Freezing one spin at a time: a lower bound for the dianion of 2,3-naphthoquinodimethane in the Hubbard model

The neutral parent is C₁₂H₁₀, with the SMILES C=C1C=C2C=CC=CC2=CC1=C. Its 12 carbons, numbered in that order, have one π orbital each, and the 13 bonds are 1–2–…–12, 2–11 and 4–9. The Hamiltonian is H = −t Σ hᵢⱼ + U Σ nᵢ↑nᵢ↓, where hᵢⱼ = Σσ (c†ᵢσ cⱼσ + h.c.) hops along a bond. Here t = 1 and U = 6, so energies are in units of t.

We bound E₀, the lowest energy of this finite lattice model with 14 π electrons, from below using only 12×12 matrices.

Bounds are rounded outwards (lower ones down, upper ones up), unless marked “about”. Gaps and percentages come from the printed numbers.

The Hückel levels are ±2.370, ±1.843, ±1.370, ±1.169, ±0.843 and ±0.169, so 14 free electrons close a shell below a gap of 0.674. Minimizing the one-body part and the interaction separately gives about −3.19. From above, the best determinant found, which breaks spin symmetry with |n↑ − n↓| up to 0.93, gives 5.971 and a Lanczos vector of spin 0 over 627,264 determinants gives E₀ ≤ 3.924, a correlation energy of 2.047.

Every multiplet has a state with seven electrons of each spin. Write H = H↑ + H↓, where H↑ has the up spins' one-body terms and half of the interaction. The down electrons don't move in H↑ (a Falicov–Kimball model), so its minimum is found by freezing them on seven atoms, raising those by 3, and filling the lowest seven levels. H↓ has the same minimum. There are 792 patterns, in 396 symmetry classes, and all were bounded in interval arithmetic in 0.03 s. These are the lowest eight and the highest two. A bond is cut if just one of its ends holds a frozen electron.

frozen on | equivalent patterns | bonds cut | moving electrons there | energy ≥
{2, 3, 4, 5, 7, 9, 11} | 2 | 8 | 2.41 | 1.1717
{2, 4, 6, 7, 8, 9, 10} | 2 | 7 | 2.40 | 1.2053
{2, 3, 4, 6, 8, 9, 11} | 2 | 8 | 2.42 | 1.2184
{2, 4, 5, 6, 8, 9, 10} | 2 | 7 | 2.40 | 1.2350
{2, 3, 5, 6, 7, 9, 11} | 2 | 9 | 2.44 | 1.2468
{2, 4, 5, 6, 7, 9, 11} | 2 | 8 | 2.48 | 1.2718
{2, 3, 5, 7, 8, 9, 11} | 2 | 9 | 2.44 | 1.2842
{2, 4, 5, 6, 7, 9, 10} | 2 | 7 | 2.41 | 1.2869
{1, 3, 5, 6, 7, 10, 12} | 2 | 8 | 2.56 | 2.4557
{1, 3, 5, 6, 8, 10, 12} | 2 | 10 | 2.61 | 2.5107

With {2, 3, 4, 5, 7, 9, 11} frozen, the filled levels are −0.969, −0.682, −0.369, −0.268, −0.046, 1.345 and 2.160, and the next is 3.208. Before rounding, the filled levels add up to the table's first energy, so E₀ ≥ 2×1.1717 = 2.3434. That closes 78% of the distance from −3.19 to the upper bound and leaves 77% of the correlation energy.

Nothing yet makes the frozen and the moving electrons share one density, as the two spins do at Sᶻ = 0 in any multiplet. Adding Σ wᵢ(nᵢ↑ − nᵢ↓) to H↑ and subtracting it from H↓ leaves H unchanged, and keeps the halves mirror images. A moving electron now pays wᵢ and a frozen one −wᵢ. The table gives mean densities per spin and atom for the pattern above, each rounded on its own, and tuned values of w, with w₁ = 0.

equivalent atoms | frozen | moving | trial state | w
1, 12 | 0 | 0.96 | 0.56 | 0
2, 11 | 1 | 0.40 | 0.59 | −0.22
3, 10 | 1/2 | 0.65 | 0.61 | −0.1
4, 9 | 1 | 0.40 | 0.59 | −0.21
5, 8 | 1/2 | 0.57 | 0.58 | −0.12
6, 7 | 1/2 | 0.52 | 0.57 | −0.16

lowest patterns now | bonds cut | filled levels' sum ≥ | Σw over the pattern | energy ≥
{1, 4, 5, 6, 7, 8, 12} | 5 | 0.7748 | −0.77 | 1.5448
{1, 4, 5, 6, 8, 9, 12} | 6 | 0.7255 | −0.82 | 1.5455
{1, 4, 5, 6, 7, 8, 11} | 7 | 0.5579 | −0.99 | 1.5479
{1, 2, 3, 6, 9, 10, 11} | 6 | 0.5435 | −1.01 | 1.5535
{2, 4, 5, 6, 8, 9, 10} | 7 | 0.4154 | −1.14 | 1.5554
{1, 4, 5, 6, 8, 9, 11} | 8 | 0.5158 | −1.04 | 1.5558

So E₀ ≥ 2×1.5448 = 3.0896, and the gap shrinks by 47%, to 41% of the correlation energy. For other U and electron numbers N the same steps give:

U | N | a lowest pattern at w = 0 | bonds cut | E₀ ≥ | with tuned w | E₀ ≤ (determinant)
−4 | 14 | {1, 2, 4, 6, 8, 10, 12} | 12 | −35.992 | −35.865 | −33.615
0.5 | 14 | {2, 4, 5, 6, 7, 9, 11} | 8 | −13.398 | −13.186 | −13.114
2 | 14 | {2, 4, 5, 6, 7, 9, 11} | 8 | −8.448 | −7.820 | −6.919
4 | 14 | {2, 3, 4, 5, 7, 9, 11} | 8 | −2.694 | −1.955 | 0.438
8 | 14 | {2, 3, 4, 5, 7, 9, 11} | 8 | 7.024 | 7.708 | 10.760
16 | 14 | {1, 2, 3, 4, 5, 9, 11} | 5 | 24.171 | 24.655 | 27.665
6 | 12 | {1, 3, 5, 7, 9, 11} | 13 | −6.691 | −6.691 | −4.174
6 | 16 | {2, 3, 4, 5, 6, 9, 10, 11} | 4 | 12.630 | 13.617 | 16.509